How much do the electrons of Es³⁰⁺ repel?

The einsteinium ion Es³⁰⁺ has 69 electrons and a fixed nucleus, with H = Σᵢ(−½∇ᵢ² − 99/rᵢ) + W (continuum, nonrelativistic, atomic units), where W sums 1/rᵢⱼ over 2346 pairs. Bound ⟨W⟩ and ⟨Σ1/rᵢ⟩ in an exact ground state, of energy E.

Bounds are rounded outwards (lower ones down, upper ones up). The gap and percentages come from the printed numbers.

The Hartree–Fock determinant [Xe] 4f¹⁴ 5d ²D gives E ≤ −30167. So for any number t, a lower bound L on H + tW gives, in the ground state, t⟨W⟩ ≥ L − E ≥ L + 30167. Smearing the 69 electrons to Gaussians of width s lowers their repulsion, and their difference from a screening charge (charges q shaped like exp(−r²/a²)) has a positive Coulomb energy. Dropping that square gives Onsager's inequality W ≥ Σᵢu(rᵢ) − D, with u(r) = maxₛ[Σq erf(r/√(a² + s²))/r − 1/(√(2π)s)] and D = ΣΣqq′/√(π(a² + a′²)). That leaves independent electrons, whose lowest levels we add up. At t = 0, (q, a) = (3.2, 0.02), (12.5, 0.068), (31.2, 0.2), (21.9, 0.43) gives D ≤ 9307.16 (the unrounded sum of self-energies near 204, 917, 1942, 445 and cross terms near 637, 560, 184, 2083, 710, 1626). At a few radii, with one term for each Gaussian and the smeared electron's self-energy last, adding the terms as rounded:

r | best s | u(r) | screened charge 99 − ru
0.01 | 0.011 | 149 + 203 + 176 + 57 − 36 = 549 | 93.5
0.02 | 0.013 | 122 + 198 + 175 + 57 − 31 = 521 | 88.6
0.05 | 0.022 | 62.9 + 169.4 + 171.4 + 57.1 − 18.1 = 442.7 | 76.9
0.1 | 0.035 | 32.0 + 116.9 + 160.3 + 56.3 − 11.4 = 354.1 | 63.6
0.2 | 0.059 | 16.0 + 62.4 + 128.7 + 53.1 − 6.8 = 253.4 | 48.3
0.5 | 0.15 | 6.40 + 25.00 + 62.11 + 38.52 − 2.66 = 129.37 | 34.3
1 | 0.37 | 3.20 + 12.50 + 31.18 + 21.62 − 1.08 = 67.42 | 31.6

Lower bounds on the filled levels of −½∇² − 99/r + u are 1s² −4366.63, 2s² −801.71, 2p⁶ −780.68, 3s² −233.05, 3p⁶ −222.22, 3d¹⁰ −201.44, 4s² −84.82, 4p⁶ −79.55, 4d¹⁰ −69.54, 4f¹⁴ −55.59, 5s² −40.45, 5p⁶ −38.08, 5d −33.72, so E ≥ −21298.28 − 9307.16 ≥ −30606. That gap, 439 or 1.5% of the upper bound's size, gets divided by t, so t can't be small, while a large t distorts the atom.

The ground state's kinetic energy is |E| (virial theorem), so rescaling it gives the sharper 2|E| − t⟨W⟩ ≤ 2√(|E||L|). As |E| − √(|E||L|) grows with |E| here, 30167 may stand for |E|. The table shows both versions.

t | L | ⟨W⟩, plain | ⟨W⟩, rescaled
−1 | −40969 | ≤ 10802 | ≤ 9978
−0.95 | −40376 | ≤ 10747 | ≤ 9965
−0.7 | −37525 | ≤ 10512 | ≤ 9939
−0.5 | −35385 | ≤ 10436 | ≤ 10020
−0.3 | −33373 | ≤ 10687 | ≤ 10417
−0.2 | −32417 | ≤ 11250 | ≤ 11048
−0.1 | −31494 | ≤ 13270 | ≤ 13128
0.1 | −29753 | ≥ 4140 | ≥ 4154
0.2 | −28937 | ≥ 6150 | ≥ 6214
0.3 | −28160 | ≥ 6690 | ≥ 6805
0.5 | −26742 | ≥ 6850 | ≥ 7056
0.7 | −25576 | ≥ 6558 | ≥ 6829
1 | −24198 | ≥ 5969 | ≥ 6297

At t = −0.7, with u and D multiplied by 0.3, (q, a) = (2.9, 0.018), (11.6, 0.061), (35, 0.16), (19.4, 0.32) gives 0.3D ≤ 3507.81 (the unrounded sum of self-energies near 55.9, 264, 916, 141 and cross terms near 179, 213, 59.4, 803, 234, 642) and, per electron, the lower bounds 1s² −4716.09, 2s² −1077.80, 2p⁶ −1070.56, 3s² −435.81, 3p⁶ −431.57, 3d¹⁰ −423.56, 4s² −228.88, 4p⁶ −226.45, 4d¹⁰ −221.90, 4f¹⁴ −215.68, 5s² −140.63, 5p⁶ −139.26, 5d −136.74, so H + tW ≥ −34016.32 − 3507.81 ≥ −37525. Hence ⟨W⟩ ≤ 2(30167 − √(30167 × 37525))/(−0.7) ≤ 9939.

At t = 0.5, with u and D multiplied by 1.5, (q, a) = (4.2, 0.023), (16.3, 0.088), (29.4, 0.29), (16.6, 0.82) gives 1.5D ≤ 10568.09 (the unrounded sum of self-energies near 459, 1807, 1784, 201 and cross terms near 1274, 718, 144, 2676, 555, 950) and, per electron, the lower bounds 1s² −4195.12, 2s² −676.91, 2p⁶ −647.75, 3s² −149.90, 3p⁶ −136.20, 3d¹⁰ −110.07, 4s² −27.85, 4p⁶ −22.33, 4d¹⁰ −12.26, 5s² −2.55, 5p⁶ −1.13, 6s² −0.14, 6p⁶ −0.07, 7s² −0.05, 5d⁵ −0.04, so H + tW ≥ −16173.42 − 10568.09 ≥ −26742. Hence ⟨W⟩ ≥ 2(30167 − √(30167 × 26742))/0.5 ≥ 7056.

So 7056 ≤ ⟨W⟩ ≤ 9939, around the determinant's 9008. The width is 32% of that value and 6.6 times the energy gap, and rescaling removed 20% of the plain interval. The virial theorem also gives 99⟨Σ1/rᵢ⟩ = ⟨W⟩ + 2|E|, so ⟨Σ1/rᵢ⟩ is between (7056 + 60334)/99 ≥ 680 and (9939 + 61212)/99 ≤ 719. The determinant has 2 × 98.4 + 2 × 23.4 + 6 × 23.5 + 2 × 9.3 + 6 × 9.3 + 10 × 9.2 + 2 × 4.3 + 6 × 4.2 + 10 × 4.1 + 14 × 3.9 + 2 × 2.2 + 6 × 2.2 + 1 × 2.0 ≈ 700, subshell by subshell. The ratio of repulsion to nuclear attraction, ⟨W⟩/(⟨W⟩ + 2|E|), lies between 0.103 and 0.142.